Consistent marginals for a spin-½ chain with XIZ, XXZ and ZXZ terms

Each site n ∈ ℤ has a spin ½, with Pauli matrices Xₙ, Yₙ, Zₙ, and

H = Σₙ [XₙZₙ₊₂ + 1.5 XₙXₙ₊₁Zₙ₊₂ + ZₙXₙ₊₁Zₙ₊₂].

Bound the ground-state energy per site, e, by requiring a cluster's density matrix to look translation invariant.

Gaps and percentages come from the printed, rounded numbers, unless stated otherwise.

On sites 1, 2, 3, sharing each term equally among its copies gives

K = X₁Z₃ + (3/2) X₁X₂Z₃ + Z₁X₂Z₃,

whose translates add up to H. The lowest of the 8 levels of K is −√29/2 ≈ −2.6926. So e ≥ −2.693 (bounds are verified and rounded outwards). Averaged over translations, the true state has the same reduced density matrix (marginal) on sites 1, 2 and on 2, 3, and minimizing ⟨K⟩ under that condition raises the bound to −2.062. To see what matters, each row below requires one more operator to have the same mean on all its copies in the cluster. Each was picked for its gain and simplicity, from up to 13 tried at that step.

operator | copies' means in the previous optimal density matrix | e ≥ | part of the full gain so far
Xₙ | 0.00, 1.00, 0.00 | −2.062 | 100%

The multipliers of these conditions add terms that cancel between translates. Rounded, they give the certificate

K′ = X₁Z₃ + 1.5 X₁X₂Z₃ + Z₁X₂Z₃ + 0.75 X₂ − 0.75 X₃.

The lowest of the 8 levels of K′ is −(3 + √29)/4 ≈ −2.0963. So e ≥ −2.097. The last row's −2.062 uses the multipliers before rounding, in a separate certificate.

On sites 1…4, equal shares give −2.150, and equal marginals on 1, 2, 3 and on 2, 3, 4 give −1.864.

operator | copies' means in the previous optimal density matrix | e ≥ | part of the full gain so far | lost if only this row is dropped (from unrounded values)
Zₙ | 0.00, 0.08, 0.00, −1.00 | −1.947 | 71% | 0.4%
XₙZₙ₊₂ | −0.45, −0.72 | −1.930 | 77% | 16%
XₙXₙ₊₁Zₙ₊₂ | −0.73, −0.45 | −1.893 | 90% | 0.4%
ZₙXₙ₊₁Zₙ₊₂ | −0.40, −0.50 | −1.887 | 92% | 8%
Xₙ | 0.25, 0.51, 0.40, 0.00 | −1.866 | 99% | 7%

Rounded, the multipliers of these conditions give

K″ = 1.1 X₁Z₃ − 0.1 X₂Z₄ + 0.7 X₁X₂Z₃ + 0.8 X₂X₃Z₄ + 0.85 Z₁X₂Z₃ + 0.15 Z₂X₃Z₄ + 0.05 Z₁ − 0.1 Z₃ + 0.05 Z₄ − 0.1 X₁ + 0.45 X₂ − 0.3 X₃ − 0.05 X₄.

The lowest of the 16 levels of K″ is −1.8757. So e ≥ −1.876. The last row's −1.866 uses the multipliers before rounding, and the full −1.864 uses all the conditions, in separate certificates.

Matrix-product states of bond dimension χ give e ≤ −1.375 (χ = 2), −1.451 (χ = 4), −1.471 (χ = 8) and −1.472 (χ = 16 to 32). The best product state found has −1.192, so the correlation energy is about 0.280. The table's three lower bounds impose no condition, equal means for the terms of H, and equal marginals. The gap from the third to −1.472 is given relative to the correlation energy.

cluster | states | no condition | terms of H | marginals | gap | time
1, 2, 3 | 8 | −2.693 | −2.693 | −2.062 | 211% | 0.02 s
1…4 | 16 | −2.150 | −1.964 | −1.864 | 140% | 0.02 s
1…5 | 32 | −1.860 | −1.714 | −1.536 | 23% | 0.03 s
1…6 | 64 | −1.743 | −1.639 | −1.514 | 15% | 0.1 s
1…7 | 128 | −1.705 | −1.580 | −1.496 | 8.6% | 3 s

Hence −1.496 ≤ e ≤ −1.472. The lower bound comes from the marginals on sites 1…7, by a separate certificate that is not printed. On sites 1…7, operators outside H close 78% of the gap left at −1.580.

uncertified mean | optimum on 3 spins | on 7 | trial state
XₙZₙ₊₂ | −0.485 | −0.389 | −0.343
XₙXₙ₊₁Zₙ₊₂ | −0.728 | −0.370 | −0.351
ZₙXₙ₊₁Zₙ₊₂ | −0.485 | −0.551 | −0.603
Xₙ | 0.353 | 0.330 | 0.261

The optimum has entropy 1.17 bits on sites 1, 2, 3 but 1.68 on 1, 2, a drop that no translation-invariant state can have. On 1…7 the drop is 0.89 bits.

With coefficient g on O = ZₙXₙ₊₁Zₙ₊₂, equal marginals within sites 1…6 and freshly optimized trial states with χ ≤ 16 give:

g | e ≥ | e ≤ | product state | gap | ⟨O⟩ at the optimum | in the trial state
0.25 | −1.314 | −1.273 | −1.034 | 17% | −0.044 | −0.013
0.5 | −1.341 | −1.291 | −1.074 | 23% | −0.178 | −0.135
1 | −1.514 | −1.472 | −1.192 | 15% | −0.525 | −0.603
1.5 | −1.848 | −1.833 | −1.346 | 3.1% | −0.776 | −0.805
2 | −2.2634 | −2.2579 | −1.5126 | 0.74% | −0.873 | −0.882